Local energies for a lattice exciton on an open chain of five sites

The bonds ⟨ij⟩ are 1–2, 2–3, 3–4, 4–5. An electron hops with amplitude −t and a hole with −t′. They have energy U on the same site and V on bonded sites. Enclose the lowest eigenvalue E₀ for
  (a) t = 1 on 1–2, 4–5 and 2 elsewhere; t′ = 4 on 1–2, 4–5 and 3 elsewhere; U = −8; V = −2
  (b) t = 1; t′ = 2; U = −8; V = −2

Bounds are rounded outwards (lower ones down, upper ones up). Percentages come from the rounded numbers as printed.

(a) Let ψ depend on the particles' sites, in the order named. No off-diagonal element is positive, so by Perron–Frobenius some ground state is nonnegative and has every symmetry. Up to the site permutation (1 5)(2 4), the amplitudes (with their weights) are ψ₁ on [1,1] (2), ψ₂ on [1,2] (2), ψ₃ on [1,3] (2), ψ₄ on [1,4] (2), ψ₅ on [1,5] (2), ψ₆ on [2,1] (2), ψ₇ on [2,2] (2), ψ₈ on [2,3] (2), ψ₉ on [2,4] (2), ψ₁₀ on [2,5] (2), ψ₁₁ on [3,1] (2), ψ₁₂ on [3,2] (2), ψ₁₃ on [3,3] (1). The weight w counts the configurations that share an amplitude. H is symmetric for the squared norm Σ wψ², and ⟨H⟩ = Σ wψ(Hψ)/Σ wψ². On the amplitudes, H acts as
  (Hψ)₁ = −8ψ₁ − 4ψ₂ − ψ₆
  (Hψ)₂ = −4ψ₁ − 2ψ₂ − 3ψ₃ − ψ₇
  (Hψ)₃ = −3ψ₂ − 3ψ₄ − ψ₈
  (Hψ)₄ = −3ψ₃ − 4ψ₅ − ψ₉
  (Hψ)₅ = −4ψ₄ − ψ₁₀
  (Hψ)₆ = −ψ₁ − 2ψ₆ − 4ψ₇ − 2ψ₁₁
  (Hψ)₇ = −ψ₂ − 4ψ₆ − 8ψ₇ − 3ψ₈ − 2ψ₁₂
  (Hψ)₈ = −ψ₃ − 3ψ₇ − 2ψ₈ − 3ψ₉ − 2ψ₁₃
  (Hψ)₉ = −ψ₄ − 3ψ₈ − 4ψ₁₀ − 2ψ₁₂
  (Hψ)₁₀ = −ψ₅ − 4ψ₉ − 2ψ₁₁
  (Hψ)₁₁ = −2ψ₆ − 2ψ₁₀ − 4ψ₁₂
  (Hψ)₁₂ = −2ψ₇ − 2ψ₉ − 4ψ₁₁ − 2ψ₁₂ − 3ψ₁₃
  (Hψ)₁₃ = −4ψ₈ − 6ψ₁₂ − 8ψ₁₃
The row sums are −13, −10, −7, −8, −5, −9, −18, −11, −10, −7, −8, −13, −18, so E₀ ≥ −18 (Gershgorin).

For any positive ψ, the lowest level is a weighted average of the entry-by-entry ratios Hψ/ψ, as the overlap of ψ with that nonnegative ground state shows. So the least ratio is a lower bound (Barta), while ⟨H⟩ is an upper bound. ψ = (1, 1, 1, 1, 1, 2, 4, 3, 2, 1, 2, 3, 5) gives Hψ = (−14, −13, −9, −9, −5, −25, −56, −35, −20, −13, −18, −41, −70), with ratios of about −14, −13, −9, −9, −5, −12.5, −14, −11.67, −10, −13, −9, −13.67, −14. The least gives E₀ ≥ −14, and ⟨H⟩ = (−28 − 26 − 18 − 18 − 10 − 100 − 448 − 210 − 80 − 26 − 72 − 246 − 350)/(2 + 2 + 2 + 2 + 2 + 8 + 32 + 18 + 8 + 2 + 8 + 18 + 25) = −544/43 ≤ −12.6511.

ψ = (5, 4, 3, 2, 1, 7, 16, 10, 5, 3, 5, 11, 20) gives Hψ = (−63, −53, −28, −18, −11, −93, −212, −126, −66, −31, −64, −144, −266), with ratios of about −12.6, −13.25, −9.33, −9, −11, −13.29, −13.25, −12.6, −13.2, −10.33, −12.8, −13.09, −13.3. The least gives E₀ ≥ −133/10 = −13.3, and ⟨H⟩ = (−630 − 424 − 168 − 72 − 22 − 1302 − 6784 − 2520 − 660 − 186 − 640 − 3168 − 5320)/(50 + 32 + 18 + 8 + 2 + 98 + 512 + 200 + 50 + 18 + 50 + 242 + 400) = −391/30 ≤ −13.0333.

Hence −13.3 ≤ E₀ ≤ −13.0333, a gap of 5.3% of the trial energy's depth below the best unsymmetrized configuration (at −8). Numerically (uncertified) E₀ ≈ −13.0784, so the lower bound has 83% of the slack.

(b) Now
  (Hψ)₁ = −8ψ₁ − 2ψ₂ − ψ₆
  (Hψ)₂ = −2ψ₁ − 2ψ₂ − 2ψ₃ − ψ₇
  (Hψ)₃ = −2ψ₂ − 2ψ₄ − ψ₈
  (Hψ)₄ = −2ψ₃ − 2ψ₅ − ψ₉
  (Hψ)₅ = −2ψ₄ − ψ₁₀
  (Hψ)₆ = −ψ₁ − 2ψ₆ − 2ψ₇ − ψ₁₁
  (Hψ)₇ = −ψ₂ − 2ψ₆ − 8ψ₇ − 2ψ₈ − ψ₁₂
  (Hψ)₈ = −ψ₃ − 2ψ₇ − 2ψ₈ − 2ψ₉ − ψ₁₃
  (Hψ)₉ = −ψ₄ − 2ψ₈ − 2ψ₁₀ − ψ₁₂
  (Hψ)₁₀ = −ψ₅ − 2ψ₉ − ψ₁₁
  (Hψ)₁₁ = −ψ₆ − ψ₁₀ − 2ψ₁₂
  (Hψ)₁₂ = −ψ₇ − ψ₉ − 2ψ₁₁ − 2ψ₁₂ − 2ψ₁₃
  (Hψ)₁₃ = −2ψ₈ − 4ψ₁₂ − 8ψ₁₃
The row sums are −11, −7, −5, −5, −3, −6, −14, −8, −6, −4, −4, −8, −14, so E₀ ≥ −14.

ψ = (1, 1, 1, 1, 1, 1, 2, 1, 1, 1, 1, 1, 2) gives Hψ = (−11, −8, −5, −5, −3, −8, −22, −11, −6, −4, −4, −11, −22), with ratios −11, −8, −5, −5, −3, −8, −11, −11, −6, −4, −4, −11, −11. The least gives E₀ ≥ −11, and ⟨H⟩ = (−22 − 16 − 10 − 10 − 6 − 16 − 88 − 22 − 12 − 8 − 8 − 22 − 44)/(2 + 2 + 2 + 2 + 2 + 2 + 8 + 2 + 2 + 2 + 2 + 2 + 4) = −142/17 ≤ −8.3529.

ψ = (6, 4, 2, 1, 1, 5, 15, 7, 3, 1, 2, 7, 18) gives Hψ = (−61, −39, −17, −9, −3, −48, −155, −70, −24, −9, −20, −72, −186), with ratios of about −10.17, −9.75, −8.5, −9, −3, −9.6, −10.33, −10, −8, −9, −10, −10.29, −10.33. The least gives E₀ ≥ −31/3 ≥ −10.3334, and ⟨H⟩ = (−732 − 312 − 68 − 18 − 6 − 480 − 4650 − 980 − 144 − 18 − 80 − 1008 − 3348)/(72 + 32 + 8 + 2 + 2 + 50 + 450 + 98 + 18 + 2 + 8 + 98 + 324) = −987/97 ≤ −10.1752.

Hence −10.3334 ≤ E₀ ≤ −10.1752, a gap of 7.3% of the trial energy's depth below the best unsymmetrized configuration (at −8). Numerically E₀ ≈ −10.2078, so the lower bound has 79% of the slack.